Free energy of a mixed-spin Heisenberg cluster on a ring of 4

Quantum spins a, c of size 1/2 and b, d of size 5/2 have H = ΣJ S·S′ = a·b + c·d + 3 (a·d + b·c). With ħ and Boltzmann's constant 1, bound F = −T ln Z at T = 5.

Bounds are rounded outwards (lower ones down, upper ones up), and the gaps between them come from the printed numbers.

There are 2² × 6² = 144 states. With X = S(S + 1) = 3/4 and 35/4, the means mₙ of Hⁿ over them are m₁ = 0, m₂ = ΣJ²XX′/3 = (2×(3/4)×(35/4) + 2×9×(3/4)×(35/4))/3 = 175/4 and, with no triangles, m₃ = −ΣJ³XX′/6 = −(2×(3/4)×(35/4) + 2×27×(3/4)×(35/4))/6 = −245/4. Exact integer traces give the next ones as 8715/2, −69965/4, 2031715/4, −12684525/4.

Adding angular momenta, a·b ≥ −7/4, 3 a·d ≥ −21/4, 3 b·c ≥ −21/4 and c·d ≥ −7/4, so H ≥ −14. Parallel spins give the ceiling 10.

Z/144 is the mean over the spectrum of φ(x) = exp(−(1/5)x), whose derivatives alternate in sign. A Gauss, Radau or Lobatto rule replaces the spectrum by a few weighted nodes with the same first K moments. It fixes none, one or both of those two ends as nodes, and the others are the roots of an orthogonal polynomial. By Hermite's remainder it overestimates Z if it has a node at −14, and otherwise underestimates it.
K = 2: Radau gives (25/137) φ(−14) + (112/137) φ(25/8) ≈ 3.001 + 0.438, so F ≥ −31.025.
   Radau gives (16/23) φ(−35/8) + (7/23) φ(10) ≈ 1.669 + 0.041, so F ≤ −27.531.
K = 3: Lobatto gives 0.1038 φ(−14) + 0.6715 φ(−13/11) + 0.2247 φ(10) ≈ 1.707 + 0.851 + 0.030, so F ≥ −29.604.
   Gauss, from the roots of 20x² + 28x − 875, gives 0.44738 φ(−7.3513) + 0.5526 φ(5.951) ≈ 1.9463 + 0.1681, so F ≤ −28.592.
K = 4: Radau, from the roots of 379x² − 1625x − 9845, gives 0.07726 φ(−14) + 0.54244 φ(−3.3854) + 0.3803 φ(7.673) ≈ 1.2705 + 1.0676 + 0.0820, so F ≥ −29.269.
   Radau, from the roots of 281x² + 2549x − 2863, gives 0.241773 φ(−10.0818) + 0.57232 φ(1.0106) + 0.1859 φ(10) ≈ 1.8159 + 0.4676 + 0.0252, so F ≤ −29.032.
K = 5: Lobatto, from the roots of 787x² + 2571x − 13417, gives 0.057971 φ(−14) + 0.33932 φ(−6.0737) + 0.43856 φ(2.807) + 0.16415 φ(10) ≈ 0.9533 + 1.1433 + 0.2502 + 0.0222, so F ≥ −29.162.
   Gauss, from the roots of 5389x³ + 19911x² − 508869x − 541030, gives 0.17098 φ(−11.278) + 0.54043 φ(−1.0331) + 0.2886 φ(8.616) ≈ 1.6313 + 0.6645 + 0.0515, so F ≤ −29.115.
K = 6: Radau, from the roots of x³ + 1.017x² − 82.95x − 30.85, gives 0.03365 φ(−14) + 0.1812 φ(−9.450) + 0.5154 φ(−0.3708) + 0.2697 φ(8.803) ≈ 0.5534 + 1.1994 + 0.5551 + 0.0464, so F ≥ −29.131.
   Radau, from the roots of x³ + 7.1793x² − 62.818x − 135.90, gives 0.153214 φ(−11.5882) + 0.49063 φ(−1.8683) + 0.2336 φ(6.277) + 0.1226 φ(10) ≈ 1.5554 + 0.7129 + 0.0666 + 0.0166, so F ≤ −29.124.

Twenty traces took <0.01 s. Gaps are relative to −T ln 144 − F, which is 4.28 at the last row's midpoint.
K | F ≥ | F ≤ | gap
6 | −29.1301 | −29.1241 | 0.14%
7 | −29.12598 | −29.12531 | 0.016%
8 | −29.125753 | −29.125668 | 0.0020%
9 | −29.1257092 | −29.1256993 | 0.00023%
10 | −29.12570277 | −29.12570186 | 2.1×10⁻⁵%
For the lower bound at K = 6, the floor −12.51 from a certified diagonalization gives −29.1283.

The susceptibility has χT = tr M²e^(−H/T)/Z, with M = ΣSᶻ. The same rules bound that trace, on the spectrum weighted by M², and it is divided by the opposite bound on Z. The mean of M² over all states is ΣX/3 = 19/3, that of M²H is (2/9)ΣJXX′ = 35/3, and higher powers of H give 3815/12, 2380/3, 386435/12, 14420/3. With K = 12:
T | F ≥ | F ≤ | χT ≥ | χT ≤
20 | −100.508 | −100.507 | 5.807 | 5.808
10 | −51.925 | −51.924 | 5.413 | 5.414
5 | −29.126 | −29.125 | 5.024 | 5.025
5/2 | −19.514 | −19.513 | 5.159 | 5.160
5/4 | −15.624 | −15.621 | 5.830 | 5.841